Is there a complete gap above band 6 of a body-centred cubic lattice with space group I4₁32?

An atom in the infinite continuum has H = −∇² + V with

V = [sin(x + y) + sin(x − y) + cyclic].

Lengths are in units of a/2π and energies of (2πħ/a)²/2m, for a cube of side a. Reciprocal vectors G = (h, j, l) have integer entries with h + j + l even, and |G|² = h² + j² + l². Bound Δ = min E₇(k) − max E₆(k), over the whole Brillouin zone of the primitive cell. “+ cyclic” adds the two images, under x → y → z → x, of all the terms before it in its sum.

Bounds are rounded outwards (lower ones down, upper ones up), and squared distances are rounded up. Percentages and bounds on Δ come from the printed numbers, unless marked “before rounding” or “by slope”.

Term by term V ≥ −(1×6) = −6, and subdividing the cell proves V ≥ v = −3.01. Treated as separate oscillators (uncertified), the wells give no gap above band 6, to the digits shown.

well at (in units of π) | per primitive cell | V | curvatures κ | quanta √(2κ) | lowest level
(1/4, 3/4, 5/4) | 4 | −3.00 | 1.00, 1.00, 4.00 | 1.41, 1.41, 2.83 | −0.18

Symmetry and time reversal leave 1/48 of the zone, a tetrahedron with corners Γ = (0, 0, 0), N = (1/2, 1/2, 0), P = (1/2, 1/2, 1/2) and H = (1, 0, 0), where |k|² ≤ 1. Plane waves up to a cutoff give upper bounds. On the rest H(k) ≥ d(G) = (|G| − |k|max)² − 3.01. If every d exceeds 2.1, subtracting Σ V|G⟩⟨G|V/(d − 2.1) over them (Schur) gives a lower matrix, whose levels below 2.1 are lower bounds at every k. Where a coarse search puts the edges, the two matrices give:

G² up to | waves | least d | E₆ at P | E₇ at (1/4, 1/4, 1/4)
4 | 19 | (√6 − 1.00)² − 3.01 ≈ −0.9 | ≤ 1.974, no lower bound | ≤ 1.889, no lower bound
10 | 79 | (√12 − 1.00)² − 3.01 ≈ 3.1 | [1.505, 1.588] | [1.382, 1.500]
16 | 141 | (√18 − 1.00)² − 3.01 ≈ 7.5 | [1.5628, 1.5681] | [1.48435, 1.48531]
26 | 321 | (√30 − 1.00)² − 3.01 ≈ 17.0 | [1.564957, 1.564968] | [1.484918, 1.484921]

With 321 waves, the symmetry points and corners show that Δ ≤ 1.603 − 1.564 = 0.039:

k | levels for V = 0 | lower bands, roughly | E₆ | E₇
Γ | 0, 2 (×12) | −1.08, 0.26, 0.26, 0.26, 1.22 | [1.223, 1.224] | [1.602, 1.603]
N | 1/2 (×2), 3/2 (×4), 5/2 (×4) | −0.86, −0.51, 0.18, 0.74, 1.10 | [1.159, 1.160] | [1.815, 1.816]
P | 3/4 (×4), 11/4 (×12) | −0.71, −0.71, 0.37, 0.37, 1.56 | [1.564, 1.565] | [1.623, 1.624]
H | 1 (×6), 3 (×8) | −0.51, −0.51, −0.51, 1.06, 1.06 | [1.060, 1.061] | [1.957, 1.958]

In between, use that H(k) − |k|² is affine in k. Cut the domain into eight cells and freeze the six lowest states of each centre. Their top Ritz value is at least E₆ and convex in k, so the corners prove E₆ ≤ 1.696:

corners (worst 6 cells) | top Ritz value there
(1/2, 0, 0), N, (3/4, 1/4, 1/4), H | 1.575, 1.696, 1.519, 1.533
(1/4, 1/4, 1/4), N, P, (1/2, 1/4, 1/4) | 1.438, 1.255, 1.691, 1.519
(1/2, 1/4, 1/4), (1/2, 1/2, 1/4), P, (3/4, 1/4, 1/4) | 1.489, 1.402, 1.686, 1.685
(1/2, 1/4, 1/4), (5/8, 3/8, 1/8), (1/2, 1/2, 1/4), (3/4, 1/4, 1/4) | 1.497, 1.371, 1.405, 1.651
(1/2, 0, 0), N, (1/2, 1/4, 1/4), (3/4, 1/4, 1/4) | 1.570, 1.360, 1.482, 1.639
Γ, N, (1/4, 1/4, 1/4), (1/2, 0, 0) | 1.569, 1.502, 1.387, 1.603

For E₇, cut the domain afresh, and in each cell add to the lower matrix a large multiple of the projector on the centre's six lowest states. That has rank six, so the least eigenvalue μ is still at most E₇. For any point c, μ − |k − c|² is concave in k, so its least value at the corners bounds the whole cell. With rounded entries this gives E₇ ≥ 1.361:

corners (worst 6 cells) | μ there | c | squared distance to c | least difference
(1/4, 1/4, 1/4), (1/2, 1/2, 1/4), P, (1/2, 1/4, 1/4) | 1.361, 1.799, 1.568, 1.618 | (1/4, 1/4, 1/4) | 0, 0.125, 0.188, 0.063 | 1.361
(1/4, 1/4, 1/4), (3/8, 3/8, 1/8), (1/2, 1/2, 1/4), (1/2, 1/4, 1/4) | 1.368, 1.718, 1.798, 1.602 | (1/4, 1/4, 1/4) | 0, 0.047, 0.125, 0.063 | 1.368
Γ, (1/4, 1/4, 0), (1/4, 1/4, 1/4), (1/2, 0, 0) | 1.421, 1.602, 1.428, 1.542 | (0.13, 0.12, 0.12) | 0.046, 0.046, 0.049, 0.166 | 1.375
(1/4, 1/4, 1/4), N, (1/2, 1/4, 1/4), (1/2, 0, 0) | 1.386, 1.728, 1.625, 1.555 | (0.26, 0.24, 0.24) | 0.001, 0.183, 0.058, 0.173 | 1.382
(1/4, 1/4, 0), N, (1/4, 1/4, 1/4), (1/2, 0, 0) | 1.635, 1.761, 1.394, 1.532 | (0.28, 0.22, 0.22) | 0.051, 0.176, 0.003, 0.146 | 1.386
(1/2, 0, 0), N, (3/4, 1/4, 1/4), H | 1.553, 1.444, 1.654, 1.682 | (0.62, 0.36, 0) | 0.144, 0.034, 0.092, 0.274 | 1.408

Conversely, E₆ ≥ 1.5901379 at about (0.574, 0.426, 0.426) and E₇ ≤ 1.4832208 at about (0.273, 0.273, 0.273), both found by the bisection below, so Δ ≤ −0.1069171. The slack is the distance to that, as a share of its size. Now bisect the worst cell repeatedly, each half keeping its parent's bound if that is better. Here the corner values and distances aren't rounded. For comparison, the last column uses only that √(E + 3.01) has slope at most 1 in k, with at least as many cells.

cells | max E₆ ≤ | min E₇ ≥ | Δ ≥ | slack | time | Δ ≥, by slope
1 + 1 | 2.212 | 0.847 | −1.365 | 1177% | 0.5 s | −4.525
8 + 8 | 1.696 | 1.361 | −0.335 | 213% | 3.6 s | −2.292
40 + 40 | 1.624 | 1.447 | −0.177 | 66% | 17 s | −1.314
200 + 200 | 1.5912 | 1.4827 | −0.1085 | 1.5% | 81 s | −0.652
800 + 800 | 1.5901462 | 1.4832189 | −0.1069273 | 0.0095% | 350 s | −0.343

So −0.1069273 ≤ Δ ≤ −0.1069171, and the bands overlap. Before rounding, the cutoff's uncertainty in the two levels behind the upper bound makes up nearly all of this interval. Discarding the cells whose bounds rule them out puts the maximum within 0.015 of (0.574, 0.426, 0.426) and the minimum within 0.009 of (0.273, 0.273, 0.273), up to symmetry, so the overlap is indirect. The symmetry points and corners alone overestimate Δ by at least 1.602 − 1.565 + 0.1069 = 0.1439.

The same proof at other depths gives:

V scaled by | max E₆ | min E₇ | Δ
0.5 | [2.201, 2.202] | [1.766, 1.767] | [−0.436, −0.434]
1 | [1.5901379, 1.5901462] | [1.4832189, 1.4832208] | [−0.1069273, −0.1069171]
1.5 | [0.752, 0.754] | [0.932, 0.933] | [0.178, 0.181]
2 | [−0.185, −0.181] | [−0.187, −0.185] | [−0.006, 0.000]

The gap opens between 1 and 1.5 times this depth.